Casimir bounds for Cu₄Fe as a cubane with a dangling site

Sites 1, 3, 4, 5 are Cu²⁺ (s = 1/2); site 2 is Fe³⁺ (s = 5/2). H = Σ J Sᵢ·Sⱼ over 7 bonds (model values, cm⁻¹):
J = 60 on 1–2, 2–3, 2–4
J = 40 on 1–3, 4–5
J = 10 on 1–4, 3–4
Bound E₀, the lowest of its 96 energies, by splitting H into solvable pieces.

Bounds are rounded outwards (lower ones down, upper ones up). Gaps, the slack and its shares come from the printed numbers.

If H is a sum of pieces, E₀ is at least the sum of their lowest eigenvalues. S(A) sums the spins on the sites A, so S(A)² = Σ s(s+1) + 2Σ Sᵢ·Sⱼ. Two such spins of sizes a and b, coupled to c (written a ⊗ b → c), have S(A)·S(B) = [c(c+1) − a(a+1) − b(b+1)]/2. Images are under (1 3).

Minimizing each bond, E₀ ≥ −3×60×(1/2)×(5/2 + 1) − 2×40×(1/2)×(1/2 + 1) − 2×10×(1/2)×(1/2 + 1) = −390. That would need S₄·S(1,2,3,5) = −3×0.75 − 1.75 = −4, below its minimum −2.5.

A star is a site with some of its neighbours. A linear program shares the couplings among stars:
  20 S₂·S(1,3,4) ≥ −20×(3/2)×(5/2 + 1) = −105
  10 S₄·S(1,2,5) ≥ −10×(1/2)×(7/2 + 1) = −22.5; likewise S₄·S(2,3,5)
  20 S₁·S(2,3) ≥ −20×(1/2)×(3 + 1) = −40; likewise S₃·S(1,2)
  20 S₂·S(1,3) ≥ −20×1×(5/2 + 1) = −70
  20 S₄·S(2,5) ≥ −20×(1/2)×(3 + 1) = −40
Pairs in several pieces get their full J: 3×20 = 60 on 1–2; 2×20 = 40 on 1–3; 2×20 + 2×10 = 60 on 2–4; 20 + 2×10 = 40 on 4–5 (and pairs equivalent by symmetry). So E₀ ≥ −105 − 2×22.5 − 2×40 − 70 − 40 = −340. No weights do better: ⟨Sᵢ·Sⱼ⟩ = −1.75 on 1–2, 2–3, 2–4; −0.25 on 1–3, 1–4, 3–4, 4–5 obeys all such inequalities at this energy. But it makes S(1,2,3,4)² = 11 + 2×(−3×1.75 − 3×0.25) = −1, below its minimum 2.

Adding triangles and tetrahedra:
  20 S(1,2,3)² ≥ 20×(3/2)×(5/2) = 75
  5 S(1,2,4)² ≥ 5×(3/2)×(5/2) = 18.75; likewise S(2,3,4)²
  10 S₂·S(1,3) ≥ −10×1×(5/2 + 1) = −35
  40 S₄·S(2,5) ≥ −40×(1/2)×(3 + 1) = −80
Pairs in several pieces get their full J: 40 + 2×10 = 60 on 1–2, 2–4 (and pairs equivalent by symmetry). Subtract the squares' s(s+1) terms, 60×0.75 + 30×8.75 = 307.5. So E₀ ≥ 75 + 2×18.75 − 35 − 80 − 307.5 = −310. Bicliques such as S(1,2)·S(3,4) gain nothing.

Any state's mean energy bounds E₀ from above. A collinear state with 2, 5 down frustrates 1–3, 1–4, 3–4 and gives −3×75 − 10 + 2×2.5 + 10 = −220. In a coupled state Sᵢ acts as gᵢS(A) (projection theorem), with g = 1 at first. Joining A to B adds the energy K times the product S(A)·S(B), where K = Σ J gᵢgⱼ over the bonds between them:
  Align S(1,3,4) to 3/2: g = 1/3, inner bonds 40×0.25 + 2×10×0.25 = 15.
  S(1,3,4) with S₂, 3/2 ⊗ 5/2 → 1: product (2 − 3.75 − 8.75)/2 = −5.25, K = 3×60×(1/3) = 60, energy −315; g scales by (3.75 − 5.25)/2 = −3/4 and 7/4.
  S(1,2,3,4) with S₅, 1 ⊗ 1/2 → 3/2: product (3.75 − 2 − 0.75)/2 = 0.5, K = 40×(−1/4) = −10, energy −5.
So E₀ ≤ 15 − 315 − 5 = −305, with S = 3/2.

method | certified E₀ | relative gap to −307.595
7 bonds | ≥ −390.00 | 27%
+ 23 stars | ≥ −340.00 | 11%
+ 5 triangles and tetrahedra | ≥ −310.00 | 0.78%
+ 3 bicliques | ≥ −310.00 | 0.78%
+ mixtures of S(A)², S(B)², S(A)·S(B) (<0.1 s) | ≥ −310.00 | 0.78%
SDP, ⟨O†O⟩ ≥ 0 for O linear in the spins (7 moments, <0.1 s) | ≥ −446.12 | 45%
SDP, O quadratic (20 moments, <0.1 s) | ≥ −307.596 | <0.001%
collinear | ≤ −220.00 | 28%
coupled | ≤ −305.00 | 0.84%
diagonalization (blocks ≤ 6, <0.1 s) | −307.596 to −307.595 | 0

Uncertified ⟨Sᵢ·Sⱼ⟩, averaged over images, in the ground state (coupled state in brackets): −1.75 (−1.75) on 1–2, 0.25 (0.25) on 1–3, 0.25 (0.25) on 1–4, −1.71 (−1.75) on 2–4, −0.26 (−0.13) on 4–5. The last split's slack, −307.595 + 310 = 2.405, divides among its pieces by how far their means in that state (from unrounded correlations) exceed their minima:
piece | mean | minimum | share with images
40 S₄·S(2,5) | −78.51 | −80 | 62%
5 S(1,2,4)² | 19.154 | 18.75 | 34%
20 S(1,2,3)² | 75.083 | 75 | 3%
10 S₂·S(1,3) | −34.979 | −35 | 1%

Diagonalization finds S = 3/2 for the ground state. It puts other total spins, led by 1/2, above −290.01, so at least 17.585 cm⁻¹ higher.